Ground-state phase diagram of the 4-state Potts model on the Shastry–Sutherland lattice

The infinite Shastry–Sutherland lattice has sites (1,−2), (−2,−1), (2,1), (−1,2), repeated with periods (6,0) and (0,6), with metric R² = x² + y². Each site has one of 4 colours s, and H = Σ J δ(sᵢ, sⱼ), counting each pair once, with couplings labelled by symmetry class.

class | R² | example | pairs per site
1 | 8 | (4,−1) to (2,1) | 1/2
2 | 10 | (2,1) to (−1,2) | 2
7 | 58 | (−5,−2) to (2,1) | 2

Bound the ground-state energy per site, E₀, for all real J₁, J₂ and J₇.

With spatial averages P = ⟨δ(sᵢ, sⱼ)⟩, the energy per site is E = (1/2)J₁P₁ + 2J₂P₂ + 2J₇P₇. An inequality that holds in every state of a small cluster can be averaged over all the cluster's symmetry images. That makes it a linear constraint on these moments in any configuration, periodic or not. Below, a, b, c, … are the values on a cluster's sites, in order, and brackets give the classes of their pairs.

On the triangle a (2,1), b (−1,2), c (1,4) [bc in class 1; ab, ac in 2], weights −1, 1, 1 give ⟨Σ N²⟩ = 3 + 2P₁ − 4P₂ ≥ 1, or L₁ = 1 + P₁ − 2P₂ ≥ 0. Here N is the total weight of the sites of one colour, and 4 integers with a given sum have the least Σ N² when as equal as possible.
On the 4-site cluster a (1,−2), b (2,1), c (5,2), d (−2,5) [ab, bc in 2; ac, bd in a further class 4, with R² = 32; ad, cd in 7], weights 1, −1, 1, 1 give ⟨Σ N²⟩ = 4 − 4P₂ + 4P₇ ≥ 1+1, or L₂ = 1 − 2P₂ + 2P₇ ≥ 0.
On the sites of L₂, weights 1, 1, 1, −1 give ⟨Σ N²⟩ = 4 + 4P₂ − 4P₇ ≥ 1+1, or L₃ = 1 + 2P₂ − 2P₇ ≥ 0.
On a (−2,−1), b (1,−2), c (2,1), d (5,2) [ab, bc, cd in 2; da in 7], one of a = b, b = c, c = d, d ≠ a must fail. Their failure rates obey 3(1 − P₂) + (P₇) ≥ 1, or L₄ = 2 − 3P₂ + P₇ ≥ 0.
On a (2,1), b (−5,−2), c (−2,5), d (1,−2) [da in 2; ab, bc, cd in 7], one of a = b, b = c, c = d, d ≠ a must fail. Their failure rates obey 3(1 − P₇) + (P₂) ≥ 1, or L₅ = 2 + P₂ − 3P₇ ≥ 0.

These, with the obvious P₁ ≥ 0, 1 − P₁ ≥ 0, P₂ ≥ 0 and P₇ ≥ 0, enclose a polytope with 12 vertices. As E is linear, its least value at a vertex bounds E₀ from below.

vertex | k with Lₖ = 0 | P₁ | P₂ | P₇ | E
I | 1, 4, 5 | 1 | 1 | 1 | (J₁ + 4J₂ + 4J₇)/2
II | – | 1 | 0 | 0 | J₁/2
III | – | 0 | 0 | 0 | 0
IV | 1, 2, 4 | 1/2 | 3/4 | 1/4 | (J₁ + 6J₂ + 2J₇)/4
V | 1, 2 | 0 | 1/2 | 0 | J₂
VI | 3 | 0 | 0 | 1/2 | J₇
VII | 2 | 1 | 1/2 | 0 | (J₁ + 2J₂)/2
VIII | 3 | 1 | 0 | 1/2 | (J₁ + 2J₇)/2
IX | 1, 5 | 0 | 1/2 | 5/6 | (3J₂ + 5J₇)/3
X | 3, 5 | 0 | 1/4 | 3/4 | (J₂ + 3J₇)/2
XI | 2, 4 | 1 | 3/4 | 1/4 | (J₁ + 3J₂ + J₇)/2
XII | 3, 5 | 1 | 1/4 | 3/4 | (J₁ + J₂ + 3J₇)/2

Periodic structures realize these:
I: colour 1 everywhere.
II: colour 1 where x ≡ 0 mod 2; otherwise colour 2 (4-site cell).
III: colour 1 where x ≡ 4 mod 6; colour 2 for 5; colour 3 for 2; otherwise colour 4 (4-site cell).
IV: colour 1 where y ≡ 1, 2, 10, 11 mod 12; otherwise colour 2 (8-site cell).
V: colour 1 where y ≡ 1, 2 mod 12; colour 2 for 4, 5; colour 3 for 7, 8; otherwise colour 4 (8-site cell).
VI: colour 1 where y ≡ 1, 8 mod 12; colour 2 for 5, 10; colour 3 for 4, 11; otherwise colour 4 (8-site cell).
VII: colour 1 where x − y ≡ 0, 2, 7 mod 9; colour 2 for 4, 6, 8; otherwise colour 3 (12-site cell).
VIII: colour 1 where y ≡ 1, 8 mod 9; colour 2 for 5, 7; otherwise colour 3 (12-site cell).
IX: colour 1 where y ≡ 1, 4, 5, 8, 11, 16 mod 18; otherwise colour 2 (12-site cell).
X: colour 1 where 3x − y ≡ 1, 8 mod 9; colour 2 for 5, 7; otherwise colour 3 (12-site cell).
XI: colour 1 where x − y ≡ 1, 3, 5, 7, 9, 11 mod 24; otherwise colour 2 (16-site cell).
XII: colour 1 where x − y ≡ 1, 5, 7, 11, 15, 21 mod 24; otherwise colour 2 (16-site cell).

As all 12 are realized, the bound is always exact. A realized vertex is a ground state wherever no adjacent vertex (in brackets) is lower, for example:
VI: J₇ ≤ 0 (III), J₁ ≥ 0 (VIII), J₂ + J₇ ≥ 0 (X).
VII: J₂ ≤ 0 (II), J₁ ≤ 0 (V), J₂ + J₇ ≥ 0 (XI).
VIII: J₇ ≤ 0 (II), J₁ ≤ 0 (VI), J₂ + J₇ ≥ 0 (XII).
IX: 3J₁ + 6J₂ + 2J₇ ≥ 0 (I), J₇ ≤ 0 (V), 3J₂ + J₇ ≤ 0 (X).
X: J₂ + J₇ ≤ 0 (VI), 3J₂ + J₇ ≥ 0 (IX), J₁ ≥ 0 (XII).
XI: J₂ + 3J₇ ≥ 0 (I), J₁ ≤ 0 (IV), J₂ + J₇ ≤ 0 (VII).
XII: 3J₂ + J₇ ≥ 0 (I), J₂ + J₇ ≤ 0 (VIII), J₁ ≤ 0 (X).

The last table starts from the box in which each moment has its own range, and admits the Lₖ by cluster size. It counts the region's vertices and those that a structure realizes. The searches whose results were kept took under 0.01 s, with candidate clusters and inequalities already listed.

inequalities | vertices | realized | relative volume
none | 8 | 3 | 1.91
up to 3 sites | 8 | 4 | 1.43
up to 4 sites | 12 | 12 | 1.00